An off-centre donor in a parabolic dot

The confinement has ω_x = 0.1, ω_y = 0.1 and ω_z = 0.5. In effective atomic units and without spin, H = ½p² + 0.005(x − 2)² + 0.005y² + 0.125z² − 1/r. Enclose E, the lowest level with even parity under y → −y and even parity under z → −z, in the 3D continuum.

Bounds, including intermediate ones, are rounded outwards (lower ones down, upper ones up), and each ε up to which W ≥ 0 is proved is rounded down. Gaps and percentages come from the printed numbers.

Expanded, H = H₀ − 1/r with H₀ = ½p² + 0.005ρ² + 0.125z² − 0.02x + 0.02, where ρ² = x² + y². Its normal modes have Ω = 0.1 along x; Ω = 0.1 along y; Ω = 0.5 along z. So its spectrum in the sector starts at E₀ = 0.35.

Dropping the harmonic terms leaves the Coulomb level n = 1, so E ≥ −1/2. Giving 0.455p² to the attraction puts its level n = 1 at −0.5/0.91. Then H₀ − 0.455p² starts at 0.35·√0.09 ≥ 0.1050. Together, E ≥ −0.4445. From above, the trial function e^(−λr) with nℓ, abs(m) = 1s, 0 has ⟨H⟩ = 0.5λ² − λ + 0.02 + 0.135/λ², and λ = 1.2 gives E ≤ −0.3662.

To prove E ≥ ε, show that H − ε has no negative eigenvalue. For a share t of the kinetic energy, write H − ε = [t(p² + λ²)/2 − 1/r] + W. The bracket is diagonal in the Sturmians, which are Coulomb functions with the common exponent λ and ⟨1/r⟩ = 1. Its entries are tλn − 1, with n = radial nodes + ℓ + 1, so only the first few are negative. If W ≥ 0, then W ≥ WP(PWP)⁻¹PW for any projector P (Aronszajn), and with P on a few Sturmians that leaves a finite matrix. For one function φ, with w = ⟨s, Wφ⟩ on each Sturmian s, the determinant changes sign, so that one negative eigenvalue is lifted, if ⟨φ, Wφ⟩ + Σw²/(tλn − 1) < 0. Sturmians left out of a table have w = 0.

Take t = 0.69, λ = 1.3 and ε = −0.3899. Then H₀ − 0.345p² starts at 0.35·√0.31 ≥ 0.19487. That is at least ε + tλ²/2 = 0.19315, so W ≥ 0. For the single Sturmian φ with nℓ, abs(m) = 1s, 0,
  Wφ = [0.403/r − 0.4351 + 0.005ρ² + 0.125z² − 0.02x]φ.
The table has each operator's element between s and φ at λ = 1. By scaling, w is their sum with the weights −0.4351/1.3 ≈ −0.334692, 0.005/1.3³ ≈ 0.00227583, 0.125/1.3³ ≈ 0.0568958 and −0.02/1.3² ≈ −0.0118343, plus 0.403 for s = φ.
s (nℓ, abs(m)) | overlap | ρ² | z² | x | w | tλn − 1 | w²/(tλn − 1)
1s, 0 | 1 | 2 | 1 | 0 | 0.12976 | −0.103 | −0.16347
2s, 0 | −√2/2 | −3√2 | −3√2/2 | 0 | 0.10631 | 0.794 | 0.014234
2p, 1 | 0 | 0 | 0 | −√2 | 0.016736 | 0.794 | 3.53e-4
3s, 0 | 0 | 2√3 | √3 | 0 | 0.10643 | 1.691 | 0.0066986
3p, 1 | 0 | 0 | 0 | √2/2 | −0.0083681 | 1.691 | 4.14e-5
3d, 0 | 0 | −√6 | √6 | 0 | 0.13379 | 1.691 | 0.010585
4s, 0 | 0 | −1 | −1/2 | 0 | −0.030724 | 2.588 | 3.65e-4
4d, 0 | 0 | 1 | −1 | 0 | −0.054620 | 2.588 | 0.00115
The last column and ⟨φ, Wφ⟩ = 0.12976 add up to −2.8e-4 < 0. That lifts the bracket's only negative entry, so E ≥ −0.3899.

A mixture φ = Σ c·s does better, at t = 0.85, λ = 1.1 and ε = −0.388. Then H₀ − 0.425p² starts at 0.35·√0.15 ≥ 0.13555. That covers ε + tλ²/2 = 0.12625. With ⟨X⟩ for ⟨s, Xφ⟩ at λ = 1.1,
  w = ⟨s, Wφ⟩ = 0.165·n·c − 0.197⟨1⟩ + 0.005⟨ρ²⟩ + 0.125⟨z²⟩ − 0.02⟨x⟩.
s (nℓ, abs(m)) | c | ⟨1⟩ | ⟨ρ²⟩ | ⟨z²⟩ | ⟨x⟩ | w | tλn − 1 | w²/(tλn − 1)
1s, 0 | 8 | 6.630 | 8.833 | 4.417 | 0 | 0.6102 | −0.065 | −5.728
2s, 0 | 1 | −3.3244 | −14.982 | −7.4910 | 0 | −0.02638 | 0.87 | 8.0e-4
2p, 1 | 0 | 0 | 0 | 0 | −6.871 | 0.1374 | 0.87 | 0.022
3s, 0 | 0 | −1.113 | 6.098 | 3.049 | 0 | 0.6309 | 1.805 | 0.2205
3p, 1 | 0 | 0 | 0 | 0 | 1.369 | −0.02738 | 1.805 | 4.2e-4
3d, 0 | 0 | 0 | −8.216 | 8.216 | 0 | 0.9859 | 1.805 | 0.5385
4s, 0 | 0 | 0 | 3.552 | 1.776 | 0 | 0.2398 | 2.74 | 0.021
4p, 1 | 0 | 0 | 0 | 0 | 1.307 | −0.02614 | 2.74 | 2.5e-4
4d, 0 | 0 | 0 | −0.3646 | 0.3646 | 0 | 0.04375 | 2.74 | 7.0e-4
5s, 0 | 0 | 0 | −2.376 | −1.188 | 0 | −0.1604 | 3.675 | 0.0070
5d, 0 | 0 | 0 | 1.988 | −1.988 | 0 | −0.2386 | 3.675 | 0.015
Here Σ cw = 4.855 and the last column sums to −4.902. Their total is negative, so E ≥ −0.388.

Now P takes all Sturmians with n ≤ N. The upper bound is Rayleigh–Ritz's in the same shells, with its own λ, and both are checked in interval arithmetic.
N | functions | λ | t | lower | upper | gap/binding | seconds, given λ
1 | 1 | 1.3 | 0.69 | −0.3897 | −0.366 | 0.032 | 0.01
2 | 3 | 1.7 | 0.448 | −0.3883 | −0.373 | 0.021 | 0.02
3 | 7 | 1.5 | 0.55 | −0.38488 | −0.3826 | 0.0031 | 0.01
5 | 22 | 1.5 | 0.549 | −0.383934 | −0.383826 | 1.5e-4 | 0.02
7 | 50 | 2 | 0.334 | −0.383896 | −0.3838805 | 2.1e-5 | 0.04
10 | 125 | 2 | 0.3346 | −0.38388534 | −0.38388508 | 3.5e-7 | 0.2
λ and t are only roughly tuned in each row, so a row can do worse than an earlier bound. The binding energy obeys 0.73388508 ≤ E₀ − E ≤ 0.73388534, and relative gaps use its lower end. The earlier lower bounds fall short of the best upper one by 16% (free atom), 8.3% (shared kinetic energy), 0.82% (one-function projection) and 0.56% (mixture). For a host like GaAs (mass 0.067, permittivity 12.5) the energy unit is 11.7 meV, so this level lies about 8.59 meV below E₀.

Perturbation theory from −1/2 adds 0.155 at first order, and −0.06531 (ℓ = 0), −0.0009 (ℓ = 1) and −0.048 (ℓ = 2) at second order. Its total, −0.4592, is below the best lower bound by 10% of the binding energy.

Keeping only the lowest angular momenta, at N = 7 and the same λ, with t searched afresh:
max ℓ | its weight in ψ at N = 10 (uncertified) | lower | upper
0 | 0.9909 | −0.3875 | −0.3742
1 | 9.8e-4 | −0.3874 | −0.3746
2 | 0.0079 | −0.38403 | −0.38351
3 | 3.4e-5 | −0.38403 | −0.38355
4 | 1.8e-4 | −0.383902 | −0.383863

At N = 7 and λ = 2, a small t leaves more Sturmians with tλn < 1, and a large t makes W ≥ 0 fail sooner:
t | 1/(tλ) | W ≥ 0 is proved up to ε = | lower
0.03 | 16.7 | 0.2847 | none found
0.08 | 6.25 | 0.1757 | −0.38424
0.2 | 2.50 | −0.0870 | −0.383922
0.334 | 1.50 | −0.3824 | −0.383896
0.66 | 0.758 | −1.1160 | −1.117

The best Ritz function's moments (uncertified), with the first trial's in brackets, are ⟨1/r⟩ ≈ 1.12 (1.20), ⟨x²⟩ ≈ 0.812 (0.694), ⟨y²⟩ ≈ 0.805 (0.694), ⟨z²⟩ ≈ 0.566 (0.694) and ⟨x⟩ ≈ 0.0563 (0).

Other levels, bounded the same way:
sector | level | lower | upper | level − E ≥ | ≤
even in y, odd in z | 1 | 0.43566 | 0.43567 | 0.81954 | 0.81956
odd in y, even in z | 1 | 0.14038 | 0.14040 | 0.52426 | 0.52429
odd in y, odd in z | 1 | 0.68739 | 0.68745 | 1.07127 | 1.07134

Varying the offset, which leaves E₀ the same:
offset | binding at least | at most
0.2 | 0.75312 | 0.75314
1.2 | 0.74632 | 0.74634
2 | 0.73388 | 0.73389
2.6 | 0.72046 | 0.72049